Ground-state phase diagram of the 4-state Potts model on the two-sublattice honeycomb lattice

The infinite two-sublattice honeycomb lattice consists of the integer points (x, y) with x − y ≡ 1 (type A) or 2 (type B) mod 3, with metric R² = x² + xy + y². Each site has one of 4 colours s, and H = Σ J δ(sᵢ, sⱼ), counting each pair once, with couplings labelled by symmetry class.

class | R² | example | pairs per site
1 | 1 | (1,0) to (0,1), A–B | 3/2
2 | 3 | (1,0) to (0,2), A–A | 3/2
3 | 4 | (1,0) to (−1,0), A–B | 3/2

Bound the ground-state energy per site, E₀, for all real J₁, J₂ and J₃.

With spatial averages P = ⟨δ(sᵢ, sⱼ)⟩, the energy per site is E = (3/2)J₁P₁ + (3/2)J₂P₂ + (3/2)J₃P₃. An inequality that holds in every state of a small cluster can be averaged over all the cluster's symmetry images. That makes it a linear constraint on these moments in any configuration, periodic or not. Below, a, b, c, … are the values on a cluster's sites, in order, and brackets give the classes of their pairs.

On the triangle a (1,0), b (0,1), c (0,2) [ab, bc in class 1; ac in 2], weights 1, −1, 1 give ⟨Σ N²⟩ = 3 − 4P₁ + 2P₂ ≥ 1, or L₁ = 1 − 2P₁ + P₂ ≥ 0. Here N is the total weight of the sites of one colour, and 4 integers with a given sum have the least Σ N² when as equal as possible.
On the right triangle a (0,−1), b (1,0), c (0,1) [bc in 1; ab in 2; ac in 3], weights 1, −1, 1 give ⟨Σ N²⟩ = 3 − 2P₁ − 2P₂ + 2P₃ ≥ 1, or L₂ = 1 − P₁ − P₂ + P₃ ≥ 0.
On the sites of L₂, weights 1, 1, −1 give ⟨Σ N²⟩ = 3 − 2P₁ + 2P₂ − 2P₃ ≥ 1, or L₃ = 1 − P₁ + P₂ − P₃ ≥ 0.
On the sites of L₂, weights −1, 1, 1 give ⟨Σ N²⟩ = 3 + 2P₁ − 2P₂ − 2P₃ ≥ 1, or L₄ = 1 + P₁ − P₂ − P₃ ≥ 0.
On the centred triangle a (1,0), b (−1,1), c (0,1), d (0,2) [ac, bc, cd in 1; ab, ad, bd in 2], weights 1, 1, −1, 1 give ⟨Σ N²⟩ = 4 − 6P₁ + 6P₂ ≥ 1+1, or L₅ = 1 − 3P₁ + 3P₂ ≥ 0.
On a (1,0), b (0,1), c (2,1), d (0,2) [ab, bd in 1; ac, ad, cd in 2; bc in 3], weights 1, −1, 1, 1 give ⟨Σ N²⟩ = 4 − 4P₁ + 6P₂ − 2P₃ ≥ 1+1, or L₆ = 1 − 2P₁ + 3P₂ − P₃ ≥ 0.

These, with the obvious P₁ ≥ 0, P₂ ≥ 0 and P₃ ≥ 0, enclose a polytope with 8 vertices. As E is linear, its least value at a vertex bounds E₀ from below.

vertex | k with Lₖ = 0 | P₁ | P₂ | P₃ | E
I | 1, 2, 3, 4 | 1 | 1 | 1 | (3J₁ + 3J₂ + 3J₃)/2
II | 2, 4 | 0 | 1 | 0 | 3J₂/2
III | 1, 2, 5 | 2/3 | 1/3 | 0 | (2J₁ + J₂)/2
IV | 1, 3, 5, 6 | 2/3 | 1/3 | 2/3 | (2J₁ + J₂ + 2J₃)/2
V | 5, 6 | 1/3 | 0 | 1/3 | (J₁ + J₃)/2
VI | – | 0 | 0 | 0 | 0
VII | 5 | 1/3 | 0 | 0 | J₁/2
VIII | 3, 4, 6 | 0 | 0 | 1 | 3J₃/2

Periodic structures realize these:
I: colour 1 everywhere.
II: colour 2 on type A and colour 1 on type B.
III: colour 1 where x − y ≡ 1, 2 mod 6; otherwise colour 2 (4-site cell).
IV: colour 1 at (1,0); otherwise colour 2, with periods (3,0), (0,3) (6-site √3×√3 cell).
V: colour 1 at (1,0); colour 2 at (0,1), (2,1); otherwise colour 3, with periods (3,0), (0,3) (6-site √3×√3 cell).
VI: colour 1 at (1,0); colour 2 at (2,1); colour 3 at (0,2); otherwise colour 4, with periods (3,0), (0,3) (6-site √3×√3 cell).
VII: colour 1 at (1,0); colour 2 at (2,1); colour 3 at (2,0), (1,3); otherwise colour 4, with periods (2,2), (−2,4) (8-site 2×2 cell).
VIII: colour 1 at (1,0), (1,2); colour 2 at (0,1), (2,1); colour 3 at (2,0), (0,2); otherwise colour 4, with periods (2,2), (−2,4) (8-site 2×2 cell).

As all 8 are realized, the bound is always exact. A realized vertex is a ground state wherever no adjacent vertex (in brackets) is lower, for example:
II: J₁ + J₃ ≥ 0 (I), J₁ ≥ J₂ (III), J₂ ≤ 0 (VI), J₃ ≥ J₂ (VIII).
III: J₁ + 2J₂ + 3J₃ ≥ 0 (I), J₂ ≥ J₁ (II), J₃ ≥ 0 (IV), J₁ + J₂ ≤ 0 (VII).
IV: J₁ + 2J₂ + J₃ ≥ 0 (I), J₃ ≤ 0 (III), J₁ + J₂ + J₃ ≤ 0 (V), J₃ ≥ 2J₁ + J₂ (VIII).
V: J₁ + J₂ + J₃ ≥ 0 (IV), J₃ ≤ 0 (VII), 2J₃ ≥ J₁ (VIII).
VI: J₂ ≥ 0 (II), J₁ ≥ 0 (VII), J₃ ≥ 0 (VIII).
VII: J₁ + J₂ ≥ 0 (III), J₃ ≥ 0 (V), J₁ ≤ 0 (VI).
VIII: J₁ + J₂ ≥ 0 (I), J₂ ≥ J₃ (II), 2J₁ + J₂ ≥ J₃ (IV), J₁ ≥ 2J₃ (V), J₃ ≤ 0 (VI).

The last table starts from the box in which each moment has its own range, and admits the Lₖ by cluster size. It counts the region's vertices and those that a structure realizes. The searches whose results were kept took under 0.01 s, with candidate clusters and inequalities already listed.

inequalities | vertices | realized | relative volume
none | 8 | 4 | 2.45
up to 3 sites | 7 | 5 | 1.06
up to 4 sites | 8 | 8 | 1.00